12 repelling beads joined by 12 springs

Classical beads a to l move in a plane. Each of the springs ab, bc, bl, cd, ch, de, dh, ef, eg, hi, ij, ik has the energy r²/2, and each of the 66 pairs of beads adds 1/r³, r being their distance. Springs can cross. Enclose the lowest energy E₀.

Bounds are rounded outwards (lower ones down, upper ones up), the best c down, and energies in other dimensions up. Unless stated otherwise, gaps come from the printed bounds.

For any w > 0, 1/r³ ≥ m(w) − wr²/2 with m = (5/2)(w/3)^(3/5), and equality at w = 3/r⁵. Giving each pair a weight w leaves Σ m(w) plus a quadratic form in the positions, with the matrix Ω = L − L(w), where L is the springs' graph Laplacian and L(w) that of the weights. So Ω ⪰ 0 proves E₀ ≥ Σ m(w).

Equal weights. The degrees are 1, 3, 3, 3, 3, 1, 1, 3, 3, 1, 1, 1, and det(λ − L) = λ(λ − 1)⁴(λ − 3)²(λ − 4)(λ² − 5λ + 1)². Its lowest nonzero root, 0.2087, must cover the eigenvalue 12w of L(w), so w = 0.01739 (rounded down) and E₀ ≥ 7.50.

Paths. There are 12, 15, 15, 12, 12 pairs at graph distances D = 1, 2, 3, 4, 5. Try w = c/D⁵. By Cauchy–Schwarz a pair's r² is at most D times the sum of r² along a shortest path, so it loads each spring there by c/D⁴, shared equally among such paths. The loads, divided by c, are
bc de hi: 1 + 4/16 + 6/81 + 8/256 + 8/625 = 1.3681
cd ch dh: 1 + 2/16 + 5/81 + 4/256 + 4/625 = 1.2088
ab bl ef eg ij ik: 1 + 2/16 + 2/81 + 2/256 + 4/625 = 1.1639
Loads up to 1 keep Ω ⪰ 0, so c ≈ 0.7309. The unrounded c gives m ≈ 1.0715, 0.1339, 0.0397, 0.0167, 0.0086 and E₀ ≥ 15.76. Testing Ω directly allows c = 0.8056, for 16.71.

Free weights. E is convex in the Gram matrix of the beads, so its minimum in 11 dimensions is easy to find, and its unrounded distances give the best w, here rounded down.
pairs | D | r | w | m | r in 2D
ab bl ef eg ij ik | 1 | 1.302 | 0.801 | 1.1320 | 1.30
bc de hi | 1 | 1.361 | 0.642 | 0.9913 | 1.36
cd ch dh | 1 | 1.304 | 0.794 | 1.1261 | 1.31
ac cl df dg hj hk | 2 | 2.368 | 0.0402 | 0.1880 | 2.39
al fg jk | 2 | 2.119 | 0.0701 | 0.2625 | 2.08
bd bh ce ci di eh | 2 | 2.574 | 0.0265 | 0.1464 | 2.58
ad ah cf cg cj ck dj dk dl fh gh hl | 3 | 3.478 | 0.00589 | 0.0594 | 3.30–3.69
be bi ei | 3 | 3.661 | 0.00455 | 0.0509 | 3.67
ae ai bf bg bj bk ej ek el fi gi il | 4 | 4.461 | 0.00169 | 0.0281 | 4.04–4.89
af ag aj ak fj fk fl gj gk gl jl kl | 5 | 5.193 | 0.000794 | 0.0178 | 3.98–6.06
Ω has the diagonal 0.07, 0.687, 0.613, 0.613, 0.687, 0.07, 0.07, 0.613, 0.687, 0.07, 0.07, 0.07, and exact elimination finds only the positive pivots 0.07, 0.124, 0.110, 0.457, 0.456, 0.0005, 0.0004, 0.09, 0.02, 0.0002, 0.0001. So E₀ ≥ 17.354. Weights of 14 digits (0.02 s) give 17.362, and with the best of 150 descents in 2D,
17.362 ≤ E₀ ≤ 17.397.

Relative to the upper bound, the gap is 57% with equal weights, 9.4% with paths, 3.9% with the best c and 0.20% with free weights. The relaxed optimum spans 5 dimensions (numerically), with Σx² = 32.3, 32.3, 2.25, 2.25, 2.25 along its principal axes. The trial has Σx² = 36.1, 36.1. Of the gap, from unrounded values, 0.7% is the quadratic form Ω, and the tangents lose 99.3%, led by the rows of af (49.3%), ae (27.7%) and ad (19.5%). The best energies found in 1D (33.512) and in 3D (17.364) obey the same bound.